Bounds on the lowest ²A₁ level of three electrons on charges 1/2, 3/2, 1/2, 1/2 and 1/2 (centred tetrahedron, R = 2.5 bohr)

Three electrons move in the continuum around fixed point charges: X(2), X(3), X(4) and X(5) form a regular tetrahedron, at a distance R from X(1) at its centre, where R = 2.5. In atomic units Ĥ = h₁ + h₂ + h₃ + 1/r₁₂ + 1/r₁₃ + 1/r₂₃, with h = −∇²/2 − (1/2)/r_X(1) − (3/2)/r_X(2) − (1/2)/r_X(3) − (1/2)/r_X(4) − (1/2)/r_X(5). Energies omit the Coulomb energy among the centres, 3·(1/4)/2.5 + (3/4)/2.5 + 3·(1/4)/4.082 + 3·(3/4)/4.082 ≈ 1.335. The point group is C3v, with X(1) at (0, 0, 0.71), X(2) at (0, 0, −1.79) and X(3) at (2.36, 0, 1.55) and the others placed by symmetry. In the sector ²A₁ (totally symmetric), the levels are E₀ ≤ E₁ ≤ …, with each multiplet counted once. Enclose E₀.

Bounds are rounded outwards (lower ones and ρ down, upper ones up). Percentage gaps come from the printed numbers.

The simplest bound unites the centres. With the hydrogen-like g_A = −∇²/2 − 3.5/r_A, h = (1/7)g_X(1) + (3/7)g_X(2) + (1/7)g_X(3) + (1/7)g_X(4) + (1/7)g_X(5), so dropping the repulsion and filling each g's shells gives at least −13.78125 for doublets (1s² 2s). The states of h below −0.311 are counted by the eigenvalues above 1 of its Birman–Schwinger kernel. Expanding that in 1425 Sturmians, with a bound on the rest, shows that eigenvalue number 28 is at most 0.955, so there are only 27: 10×a₁ + 8×e + a₂. Gaussian orbitals |i⟩ approximate those, and 2×e + 3×a₁ more allow for correlation. Bounds on their residuals prove h ≥ Σ eᵢ|i⟩⟨i| − 0.311(1 − P), where P projects on all 34. These are the main ones used below, with their radius about the centre of charge, their mean inverse distance from each kind of centre (which shows where they sit) and their e:

orbital | √⟨r²⟩ | ⟨1/r_X(1)⟩ | ⟨1/r_X(2)⟩ | ⟨1/r_X(3)⟩ | e
1a₁ | 2.01 | 0.44 | 1.46 | 0.25 | −1.7059
2a₁ | 2.21 | 0.74 | 0.45 | 0.40 | −1.1369
1e | 2.95 | 0.41 | 0.35 | 0.36 | −0.8692
3a₁ | 3.74 | 0.41 | 0.36 | 0.29 | −0.7114
4a₁ | 3.7 | 0.33 | 0.40 | 0.27 | −0.6646
1a₂ | 5.9 | 0.20 | 0.18 | 0.20 | −0.3575

Without repulsion a configuration has its bare energy, the sum of its e. Bazley's projection restores part of the repulsion: by Cauchy–Schwarz, 1/r₁₂ is at least the operator that is (Q r₁₂ Q)⁻¹ on a set Q of orbital pairs and 0 elsewhere. One use of it is to split Ĥ into pairs, as half the sum of hᵢ + hⱼ + 2/rᵢⱼ. Each term is then above −2.231 (³A₁) as a triplet and −2.281 (¹A₁) as a singlet. That gives (3/4)(−2.231 − 2.281) ≥ −3.384 for doublets, which have on average 3/2 pairs of each kind. With the three projected repulsions kept together, a state with an electron outside P is only known to lie above the other two electrons' bound plus that electron's −0.311. That is a ceiling on the bounds, at −2.712 − 0.311 = −3.023 for doublets. With all pairs in Q, the sectors with the lowest bounds are:

sector | lowest configuration | bare | configurations | E₀ ≥
²A₁ | (1a₁)² 2a₁ | −1.7059 − 1.7059 − 1.1369 = −4.5487 | 2471 | −3.187
²E | (1a₁)² 1e | −1.7059 − 1.7059 − 0.8692 = −4.2810 | 4360 | −3.024
²A₂ | (1a₁)² 1a₂ | −1.7059 − 1.7059 − 0.3575 = −3.7693 | 1899 | ceiling

The next bare energies in ²A₁ are (1a₁)² 3a₁ at −4.1232, (1a₁)² 4a₁ at −4.0764 and 1a₁ (2a₁)² at −3.9797. With Q limited to pairs of the lowest orbitals (46 s in all), the ceiling and the first two levels' bounds are:

orbitals | ²A₁ ceiling | E₀ ≥ | E₁ ≥
2 | −3.067 | −3.468 | −3.445
4 | −3.066 | −3.466 | −3.420
5 | −3.062 | −3.416 | −3.313
8 | −3.055 | −3.306 | −3.230
13 | −3.052 | −3.228 | −3.167
19 | −3.050 | −3.224 | −3.108
27 | −3.048 | −3.221 | ceiling
30 | −3.044 | −3.215 | ceiling
34 | −3.023 | −3.187 | ceiling

For a normalized ψ of K symmetrized correlated Gaussians, λ = ⟨Ĥ⟩ is an upper bound and r = (Ĥ − λ)ψ is the residual. If λ < ρ ≤ E₁, then (Ĥ − E₀)(Ĥ − ρ) ≥ 0, which gives Temple's E₀ ≥ λ − ‖r‖²/(ρ − λ). Even with half its kinetic energy, h is certified to stay above −3.3. So with T the electrons' kinetic energy and any s > 0, Ĥ + c ≥ (T + s)/2 for c = 9.9 + s/2. Dividing the product by Ĥ + c discounts the residual's short wavelengths, and gives the weighted bound E₀ ≥ λ − μ(ρ + c)/(ρ − λ) for a certified μ ≥ 2⟨r|(T + s)⁻¹|r⟩. Both norms are rounded up far enough to cover the rounding of λ.

²A₁ has ρ = −3.023, s = 2 and c = 10.9:

K | λ | ‖r‖² | μ | Temple's bound | weighted bound | seconds
1 | −2.924 | 2.18 | 0.315 | no bound | no bound | 0.3
2 | −3.058 | 1.97 | 0.118 | −59.4 | −29.615 | 0.6
4 | −3.091 | 1.47 | 0.0707 | −24.8 | −11.281 | 1.2
8 | −3.116 | 1.31 | 0.0395 | −17.3 | −6.462 | 3.2
16 | −3.132 | 0.759 | 0.0167 | −10.10 | −4.339 | 8.4
32 | −3.139 | 0.508 | 0.00679 | −7.52 | −3.601 | 27
64 | −3.141 | 0.293 | 0.00194 | −5.63 | −3.271 | 110

In the last row ρ − λ = 0.118, so the weighted bound subtracts 0.00194·7.877/0.118 ≤ 0.130.

Here are the lower bounds together. In brackets is each one's gap to the best upper bound, relative to the ionization energy (the ion's ground energy, from a separate trial function, less this level's upper bound: −2.683 + 3.141 = 0.458 for ²A₁).

method | ²A₁
united centres | −13.782 (2323%)
bare | −4.5487 (307%)
pairs | −3.384 (53%)
Bazley, 34 orbitals | −3.187 (10%)
Temple | −5.63 (543%)
weighted | −3.271 (28%)
E₀ ∈ | [−3.187, −3.141]

The lowest doublet is ²A₁, as the same methods give ²E ≥ −3.024 and at least −3.023 in every other sector. The last trial functions have these means, which are not bounds (Σ runs over the electrons or their pairs, and equivalent centres are averaged):

state | kinetic energy | r₁₂ | Σ1/rᵢⱼ | Σ1/r_X(1) | Σ1/r_X(2) | Σ1/r_X(3)
²A₁ | 1.726 | 3.51 | 1.164 | 1.426 | 2.614 | 0.932